Three-index conditions on a few orbitals: singlet CuB, (14e, 10o)

The bond length is set to 1.91 Å. H is the Coulomb Hamiltonian of 14 electrons in the 10 natural orbitals of a ¹A₁ CASSCF/def2-SVP solution, with 10 inner orbitals (6 a₁, 2 b₁, 2 b₂) kept full. This finite model is defined by its integrals in double precision, and its lower bounds say nothing about the continuum.

Orbitals (C2v labels; main atomic weights; outer means beyond the valence shells):
1 (a₁), 2 (a₂): Cu 3dδ
3 (a₁): σ on B; B 2s 72%, B 2p 21%
4 (a₁): σ; Cu 4s 38%, B 2p 30%, B 2s 24%
5 (b₁), 6 (b₂): Cu 3dπ
7 (a₁): σ; Cu 3d 83%, B 2p 15%
8 (a₁): σ*; Cu 4s 44%, B 2p 25%, non-valence 23%
9 (b₁), 10 (b₂): partly outer π

The determinant Φ with occupations |2222222000⟩ lies at −1663.1689 hartree. E is H's lowest singlet eigenvalue, in millihartree (mEh) from there, and −E will be called the correlation energy. On which orbitals must T1 and T2′ be imposed to mend the DQG lower bound?

Energy bounds are rounded outwards (lower ones down, upper ones up). The gaps and percentages that follow come from the printed numbers.

⟨H⟩ is linear in the one- and two-electron density matrices (the moments), so its minimum under conditions that every state obeys is a lower bound, here certified in interval arithmetic. The minimizing moments are called the optimum. With annihilators a, occupations n = a†a and their total N, ⟨B†B⟩ ≥ 0 for any linear combination B of monomials aa (D), a†a† (Q) or a†a (G). For aaa (T1) or a†aa (T2), the three-electron terms cancel in ⟨B†B + BB†⟩ ≥ 0. T2′ is ⟨B†B + CC†⟩ ≥ 0, where C is of type a†aa and B adds single annihilators to it. The moments are spin-invariant, and obey the sum rules ⟨X(N − 14)⟩ = ⟨XS_z⟩ = 0 for X = 1 or a†a.

Full CI (1,308 ¹A₁ functions) gives a state Ψ with the leading weights |2222222000⟩ 0.940, |2222121110⟩ 0.012, |2222211101⟩ 0.012, |2222112011⟩ 0.0084, |2222220200⟩ 0.0061, |2220222200⟩ 0.0042 and occupations 1.999, 1.999, 1.998, 1.985, 1.968, 1.968, 1.959, 0.052, 0.036, 0.036. Ψ proves E ≤ −114.971 and is numerically exact, so a lower bound's gap to that is its own slack. DQG gives E ≥ −119.99 in 0.4 s, a gap of 5.019 mEh, or 4.4% of the correlation energy.

Restricted to k orbitals, T1 and T2′ are matrices with one row for each operator, or k(2k² − k + 1) spin-adapted rows. The DQG optimum, with (uncertified) occupations 1.999, 1.999, 1.995, 1.983, 1.965, 1.965, 1.956, 0.060, 0.039, 0.039, violates them by over 10⁻⁵ on 2 of the 45 pairs, 27 of the 120 triples and 125 of the 210 quadruples of orbitals. An eigenvalue is the least value of a condition's mean square over B with coefficients of norm 1. Each line below adds the conditions on one of the most violated sets to DQG, or on all sets of a size at once, as separate matrices.
orbitals | rows | lowest eigenvalue | E ≥ | DQG gap closed
{5,9} | 14 | −0.00068 | −119.98 | 0.2%
{6,10} | 14 | −0.00068 | −119.98 | 0.2%
{5,9,10} | 48 | −0.0013 | −119.95 | 0.8%
{6,9,10} | 48 | −0.0013 | −119.95 | 0.8%
{4,7,9} | 48 | −0.0012 | −119.95 | 0.8%
{3,4,7,8} | 116 | −0.0020 | −119.66 | 6.6%
{5,7,8,9} | 116 | −0.0017 | −119.95 | 0.8%
{6,7,8,10} | 116 | −0.0017 | −119.95 | 0.8%
{4,5,7,9} | 116 | −0.0017 | −119.93 | 1.2%
all pairs | 630 | – | −119.98 | 0.2%
all triples | 5760 | – | −119.65 | 6.8%

Now grow the best of those quadruples, 3 [σ on B], 4, 7 [σ] and 8 [σ*], by adding each time the orbital that exposes the lowest eigenvalue. The DQG optimum violates T2′ on the set. Take B₁ = a†₃↓a₇↑a₄↑ and B₂ = a†₄↓a₄↑a₃↑ (braces are anticommutators).
rounded mean of | Ψ | DQG
{B₁†, B₁} = (1−n₃↓)n₄↑n₇↑ + n₃↓(1−n₄↑)(1−n₇↑) = n₃↓ − n₃↓n₄↑ − n₃↓n₇↑ + n₄↑n₇↑ | 0.00079 | 0.00083
{B₂†, B₂} = n₃↑n₄↑(1−n₄↓) + (1−n₃↑)(1−n₄↑)n₄↓ | 0.00072 | 0.00041
{B₁†, B₂} = −[n₄↑ + (1−n₄↑)]a†₄↓a†₇↑a₃↓a₃↑ = −a†₄↓a†₇↑a₃↓a₃↑ | −0.00046 | −0.00085
In the last column the cross term's size exceeds the Cauchy–Schwarz limit √(0.00083×0.00041) = 0.00058. For B = B₁ + B₂, ⟨B†B + BB†⟩ = 0.00083 + 0.00041 − 2×0.00085 = −0.00046, against 0.00059 in Ψ. With 116 rows on {3,4,7,8} (0.5 s), E ≥ −119.66: 6.6% of the DQG gap is closed.

Adding orbital 1, 2, 5, 6, 9 or 10 would expose an eigenvalue of −0.00041, −0.00041, −0.00042, −0.00042, −0.0017 or −0.0017, so 9 [partly outer π] is next. The previous optimum violates T2′ on the enlarged set. Take B₁ = a†₄↓a₉↓a₇↑, B₂ = a†₇↓a₉↓a₄↑, B₃ = a†₄↓a₉↓a₃↑ and B₄ = a†₄↓a₉↓a₄↑.
rounded mean of | Ψ | optimum
{B₁†, B₁} = (1−n₄↓)n₇↑n₉↓ + n₄↓(1−n₇↑)(1−n₉↓) = n₄↓ − n₄↓n₇↑ − n₄↓n₉↓ + n₇↑n₉↓ | 0.01711 | 0.01872
{B₂†, B₂} = n₄↑(1−n₇↓)n₉↓ + (1−n₄↑)n₇↓(1−n₉↓) | 0.00930 | 0.00811
{B₃†, B₃} = n₃↑(1−n₄↓)n₉↓ + (1−n₃↑)n₄↓(1−n₉↓) | 0.00193 | 0.00262
{B₄†, B₄} = n₄↑(1−n₄↓)n₉↓ + (1−n₄↑)n₄↓(1−n₉↓) | 0.00115 | 0.00072
{B₁†, B₂} = −[n₉↓ + (1−n₉↓)]a†₇↑a†₇↓a₄↓a₄↑ = −a†₇↑a†₇↓a₄↓a₄↑ | −0.00534 | −0.00651
{B₁†, B₃} = [(1−n₄↓)n₉↓ − n₄↓(1−n₉↓)]a†₇↑a₃↑ = −(n₄↓ − n₉↓)a†₇↑a₃↑ | 0.00032 | 0.00072
{B₁†, B₄} = [(1−n₄↓)n₉↓ − n₄↓(1−n₉↓)]a†₇↑a₄↑ = −(n₄↓ − n₉↓)a†₇↑a₄↑ | 0.00115 | 0.00187
{B₂†, B₃} = −[n₉↓ + (1−n₉↓)]a†₄↑a†₄↓a₇↓a₃↑ = −a†₄↑a†₄↓a₇↓a₃↑ | −0.00002 | −0.00008
{B₂†, B₄} = −[n₄↑n₉↓ − (1−n₄↑)(1−n₉↓)]a†₄↓a₇↓ = (1 − n₄↑ − n₉↓)a†₄↓a₇↓ | 0.00146 | 0.00100
{B₃†, B₄} = [(1−n₄↓)n₉↓ − n₄↓(1−n₉↓)]a†₃↑a₄↑ = −(n₄↓ − n₉↓)a†₃↑a₄↑ | −0.00042 | −0.00099
For B = B₁ + B₂ − 2B₃ − 4B₄, the last column gives ⟨B†B + BB†⟩ = 0.01872 + 0.00811 + 4×0.00262 + 16×0.00072 − 2×0.00651 − 4×0.00072 − 8×0.00187 + 4×0.00008 − 8×0.00100 − 16×0.00099 = −0.00555, against 0.01305 in Ψ. With 230 rows on {3,4,7,8,9} (0.6 s), E ≥ −119.54: 9.0% of the DQG gap is closed.

Adding orbital 1, 2, 5, 6 or 10 would expose an eigenvalue of −0.00045, −0.00046, −0.0029, −0.00092 or −0.0025, so 5 [Cu 3dπ] is next. The previous optimum violates T1 on the enlarged set. Take B₁ = a₇↓a₅↑a₃↑, B₂ = a₇↑a₅↓a₃↑, B₃ = a₉↑a₇↓a₃↑ and B₄ = a₉↑a₈↓a₃↑.
rounded mean of | Ψ | optimum
{B₁†, B₁} = n₃↑n₅↑n₇↓ + (1−n₃↑)(1−n₅↑)(1−n₇↓) = 1 − n₃↑ − n₅↑ − n₇↓ + n₃↑n₅↑ + n₃↑n₇↓ + n₅↑n₇↓ | 0.96654 | 0.96461
{B₂†, B₂} = n₃↑n₅↓n₇↑ + (1−n₃↑)(1−n₅↓)(1−n₇↑) | 0.96651 | 0.96443
{B₃†, B₃} = n₃↑n₇↓n₉↑ + (1−n₃↑)(1−n₇↓)(1−n₉↑) | 0.01332 | 0.01321
{B₄†, B₄} = n₃↑n₈↓n₉↑ + (1−n₃↑)(1−n₈↓)(1−n₉↑) | 0.00473 | 0.00447
{B₁†, B₂} = [n₃↑ + (1−n₃↑)]a†₅↑a†₇↓a₇↑a₅↓ = a†₅↑a†₇↓a₇↑a₅↓ | −0.00076 | −0.00139
{B₁†, B₃} = −[n₃↑n₇↓ − (1−n₃↑)(1−n₇↓)]a†₅↑a₉↑ = (1 − n₃↑ − n₇↓)a†₅↑a₉↑ | 0.00337 | 0.00388
{B₁†, B₄} = [n₃↑ + (1−n₃↑)]a†₅↑a†₇↓a₉↑a₈↓ = a†₅↑a†₇↓a₉↑a₈↓ | −0.05582 | −0.05884
{B₂†, B₃} = [n₃↑ + (1−n₃↑)]a†₅↓a†₇↑a₉↑a₇↓ = a†₅↓a†₇↑a₉↑a₇↓ | −0.00008 | −0.00001
{B₂†, B₄} = [n₃↑ + (1−n₃↑)]a†₅↓a†₇↑a₉↑a₈↓ = a†₅↓a†₇↑a₉↑a₈↓ | 0.00608 | 0.01028
{B₃†, B₄} = [n₃↑n₉↑ − (1−n₃↑)(1−n₉↑)]a†₇↓a₈↓ = −(1 − n₃↑ − n₉↑)a†₇↓a₈↓ | −0.00307 | −0.00365
For B = 4B₁ − B₂ + 16B₃ + 63B₄, the last column gives ⟨B†B + BB†⟩ = 16×0.96461 + 0.96443 + 256×0.01321 + 3969×0.00447 + 8×0.00139 + 128×0.00388 − 504×0.05884 + 32×0.00001 − 126×0.01028 − 2016×0.00365 = −0.27958, against 3.96596 in Ψ.
The previous optimum violates T2′ on the enlarged set. For B = a†₉↓a₉↑a₅↑, {B†, B} = n₅↑n₉↑(1−n₉↓) + (1−n₅↑)(1−n₉↑)n₉↓ = n₉↓ + n₅↑n₉↑ − n₅↑n₉↓ − n₉↑n₉↓ has the mean 0.0003 in Ψ, but −0.0003 in that optimum. With 402 rows on {3,4,5,7,8,9} (0.9 s), E ≥ −119.10: 18% of the DQG gap is closed.

Adding orbital 1, 2, 6 or 10 would expose an eigenvalue of −0.00059, −0.00049, −0.0012 or −0.0023, so 10 [partly outer π] is next. The previous optimum violates T2′ on the enlarged set. For B = a†₁₀↓a₉↑a₅↑, {B†, B} = n₅↑n₉↑(1−n₁₀↓) + (1−n₅↑)(1−n₉↑)n₁₀↓ = n₁₀↓ + n₅↑n₉↑ − n₅↑n₁₀↓ − n₉↑n₁₀↓ has the mean 0.0019 in Ψ, but −0.0005 in that optimum. With 644 rows on {3,4,5,7,8,9,10} (1.1 s), E ≥ −118.77: 24% of the DQG gap is closed.

Adding orbital 1, 2 or 6 would expose an eigenvalue of −0.00074, −0.00066 or −0.0038, so 6 [Cu 3dπ] is next. The previous optimum violates T2′ on the enlarged set. Take B₁ = a†₁₀↓a₉↑a₆↑, B₂ = a†₁₀↓a₁₀↑a₅↑ and B₃ = a†₉↓a₁₀↑a₆↑.
rounded mean of | Ψ | optimum
{B₁†, B₁} = n₆↑n₉↑(1−n₁₀↓) + (1−n₆↑)(1−n₉↑)n₁₀↓ = n₁₀↓ + n₆↑n₉↑ − n₆↑n₁₀↓ − n₉↑n₁₀↓ | 0.01681 | 0.01741
{B₂†, B₂} = n₅↑n₁₀↑(1−n₁₀↓) + (1−n₅↑)(1−n₁₀↑)n₁₀↓ | 0.01210 | 0.01171
{B₃†, B₃} = n₆↑(1−n₉↓)n₁₀↑ + (1−n₆↑)n₉↓(1−n₁₀↑) | 0.00187 | 0.00074
{B₁†, B₂} = [(1−n₁₀↓) + n₁₀↓]a†₆↑a†₉↑a₁₀↑a₅↑ = a†₆↑a†₉↑a₁₀↑a₅↑ | 0.01323 | 0.01411
{B₁†, B₃} = −[n₆↑ + (1−n₆↑)]a†₉↑a†₉↓a₁₀↓a₁₀↑ = −a†₉↑a†₉↓a₁₀↓a₁₀↑ | −0.00233 | −0.00227
{B₂†, B₃} = −[n₁₀↑ + (1−n₁₀↑)]a†₅↑a†₉↓a₁₀↓a₆↑ = −a†₅↑a†₉↓a₁₀↓a₆↑ | −0.00054 | −0.00114
For B = B₁ − B₂ + B₃, the last column gives ⟨B†B + BB†⟩ = 0.01741 + 0.01171 + 0.00074 − 2×0.01411 − 2×0.00227 + 2×0.00114 = −0.00062, against 0.00074 in Ψ. With 968 rows on {3,4,5,6,7,8,9,10} (2.1 s), E ≥ −116.869: 62% of the DQG gap is closed.

Adding orbital 1 or 2 would expose an eigenvalue of −0.00065 or −0.00065, so 1 [Cu 3dδ] is next. With 1,386 rows on {1,3,4,5,6,7,8,9,10} (5.9 s), E ≥ −116.240: 75% of the DQG gap is closed.

Orbital 2 [Cu 3dδ] comes last. With 1,910 rows on {1,2,3,4,5,6,7,8,9,10} (9.0 s), E ≥ −115.355: 92% of the DQG gap is closed, and 0.384 mEh (0.33% of the correlation energy) is left.

Leaving one orbital out loses part of the full gain, from DQG to T1 and T2′ on all orbitals:
orbital | occupation in Ψ | E ≥ | share of the full gain lost
1 [Cu 3dδ] | 1.999 | −116.240 | 19%
2 [Cu 3dδ] | 1.999 | −116.240 | 19%
3 [σ on B] | 1.998 | −118.10 | 59%
4 [σ] | 1.985 | −118.74 | 73%
5 [Cu 3dπ] | 1.968 | −118.22 | 62%
6 [Cu 3dπ] | 1.968 | −118.22 | 62%
7 [σ] | 1.959 | −118.71 | 72%
8 [σ*] | 0.052 | −118.57 | 69%
9 [partly outer π] | 0.036 | −118.43 | 66%
10 [partly outer π] | 0.036 | −118.43 | 66%

So 8 of the 10 orbitals, with 51% of the rows, bring 67% of what all 10 gain.